Magnetization steps of spins 3/2 on a pair of butterflies sharing a wing tip

All 7 sites have spin s = 3/2. H = Σ J Sᵢ·Sⱼ over 10 bonds:
J = 1 on 1–2, 1–3, 1–4, 2–3, 2–4, 4–5, 4–6, 5–6, 5–7, 6–7
Bound the lowest energy E(S) of each total spin. With M the total Sᶻ, which M are provably the ground state's in H − hM?

Bounds on E(S) are rounded outwards (lower ones down, upper ones up), and the largest ε is rounded up. Gaps, steps and percentages come from the printed numbers.

The polarized state has E(21/2) = 10×2.25 = 22.5. A magnon Σ uᵢS⁻ᵢ lowers this by ε if εuᵢ = Σⱼ J sⱼ(uᵢ − uⱼ). Here Σⱼ J sⱼ is 4.5 on {1,2,5,6}, 3 on {3,7} and 6 on {4}, which leads to ε(ε − 6)²(ε² − 6ε + 9/2)(ε² − 12ε + 63/2) = 0. The largest ε is the top root of ε² − 12ε + 63/2, just under 8.1214. With each spin split into 2s spins 1/2, magnons are bosons whose hard cores and SᶻSᶻ repulsion (J > 0) only raise the energy, so E(21/2 − k) ≥ 22.5 − 8.1214k, and ε is the saturation field.

For S = 5/2, split H − (12/7)M into solvable pieces, whose minima add up to a lower bound. S(A) sums the spins on the sites A, and a ⊗ b → c gives the sizes of two spins and of their sum. M′ is a piece's own M:
  (1/7) S₄·S(1,2,5,6) is least at 3/2 ⊗ 6 → 9/2: (1/7)×(−21/2) = −3/2
  (2/7) S(1,2,3)² − (6/7)M′ is least at spin 1/2: (2/7)×(3/4) − (6/7)×(1/2) = −3/14; likewise S(5,6,7)²
  (3/14) S(1,2,4)² is least at spin 1/2: (3/14)×(3/4) = 9/56; likewise S(4,5,6)²
  (3/7) S(1,2)·S(3,4) − (6/7)M′ is least at 3 ⊗ 3 → 1: (3/7)×(−11) − (6/7)×1 = −39/7; likewise S(4,7)·S(5,6)
Bonds in several pieces get their full J: 4/7 + 3/7 = 1 on 1–2, 1–3; 2×3/7 + 1/7 = 1 on 1–4 (and bonds equivalent by symmetry). The pieces' fields total 2×6/7 = 12/7 on every site. Subtract the squares' s(s+1) terms, 45/4. The sum is −3/2 − 2×3/14 + 2×9/56 − 2×39/7 − 45/4 = −24, so at M = S, E(S) ≥ −24 + (12/7)S.

A moment bound minimizes ⟨H⟩ requiring only ⟨O†O⟩ ≥ 0 for spin polynomials O of a given degree (at degree 3, scalars and vectors on connected sites), and that S² acts as S(S+1) in the moments used. From degree 2 it also uses two facts about a sector's lowest state: ⟨[H, Sᵢ·Sⱼ×Sₖ]⟩ = 0, and ⟨[O, [H, O]]⟩ ≥ 0 for O = Σ c Sᵢ·Sⱼ. At S = 5/2 the sizes are 7 (<0.1 s), 61 (<0.1 s) and 182 (0.1 s) moments. Certified bounds on E(S), with the pieces retuned for each S:
S | multiplets | magnons ≥ | pieces ≥ | degree 1 ≥ | degree 2 ≥ | degree 3 ≥ | trial ≤
19/2 | 6 | 14.378 | 13.875 | 7.000 | 14.347 | 14.378 | 14.379
17/2 | 21 | 6.257 | 6.700 | 0.827 | 7.260 | 7.332 | 7.337
15/2 | 56 | −1.865 | 0.500 | −4.506 | 1.275 | 1.404 | 1.423
13/2 | 119 | −9.986 | −5.319 | −9.103 | −3.559 | −3.390 | −3.333
11/2 | 210 | −18.107 | −10.500 | −13.025 | −7.635 | −7.468 | −7.413
9/2 | 315 | −26.229 | −14.250 | −16.308 | −11.051 | −10.890 | −10.835
7/2 | 400 | −34.350 | −17.700 | −18.973 | −13.836 | −13.695 | −13.654
5/2 | 426 | −42.472 | −19.715 | −21.034 | −15.996 | −15.897 | −15.861
3/2 | 364 | −50.593 | −21.000 | −22.501 | −17.510 | −17.487 | −17.485
1/2 | 210 | −58.714 | −21.000 | −22.214 | −17.728 | −17.679 | −17.391

Relative to the spectrum's width, about 22.5 + 17.485 = 39.985, the worst gaps to the trial energies are 103% for magnons (at S = 1/2), 10% for pieces (at S = 7/2), 18% for degree 1 (at S = 19/2), 0.84% for degree 2 (at S = 1/2) and 0.72% for degree 3 (at S = 1/2).

M = S is lowest wherever its trial energy − hS is below the lower bound − hS′ of every other spin S′. That proves these steps below saturation:
  M = 3/2 between h = −17.485 + 17.679 = 0.194 and −15.897 + 17.485 = 1.588
  M = 5/2 between h = −15.861 + 17.487 = 1.626 and −13.695 + 15.861 = 2.166
  M = 7/2 between h = −13.654 + 15.897 = 2.243 and −10.89 + 13.654 = 2.764
  M = 9/2 between h = −10.835 + 13.695 = 2.86 and −7.468 + 10.835 = 3.367
  M = 11/2 between h = −7.413 + 10.89 = 3.477 and −3.39 + 7.413 = 4.023
  M = 13/2 between h = −3.333 + 7.468 = 4.135 and 1.404 + 3.333 = 4.737
  M = 15/2 between h = 1.423 + 3.39 = 4.813 and 7.332 − 1.423 = 5.909
  M = 17/2 between h = 7.337 − 1.404 = 5.933 and 14.378 − 7.337 = 7.041
  M = 19/2 between h = 14.379 − 7.332 = 7.047 and 22.5 − 14.379 = 8.121
The widest of these, at 1/7 of the full M, spans 17% of the saturation field. The table leaves M = 1/2 undecided.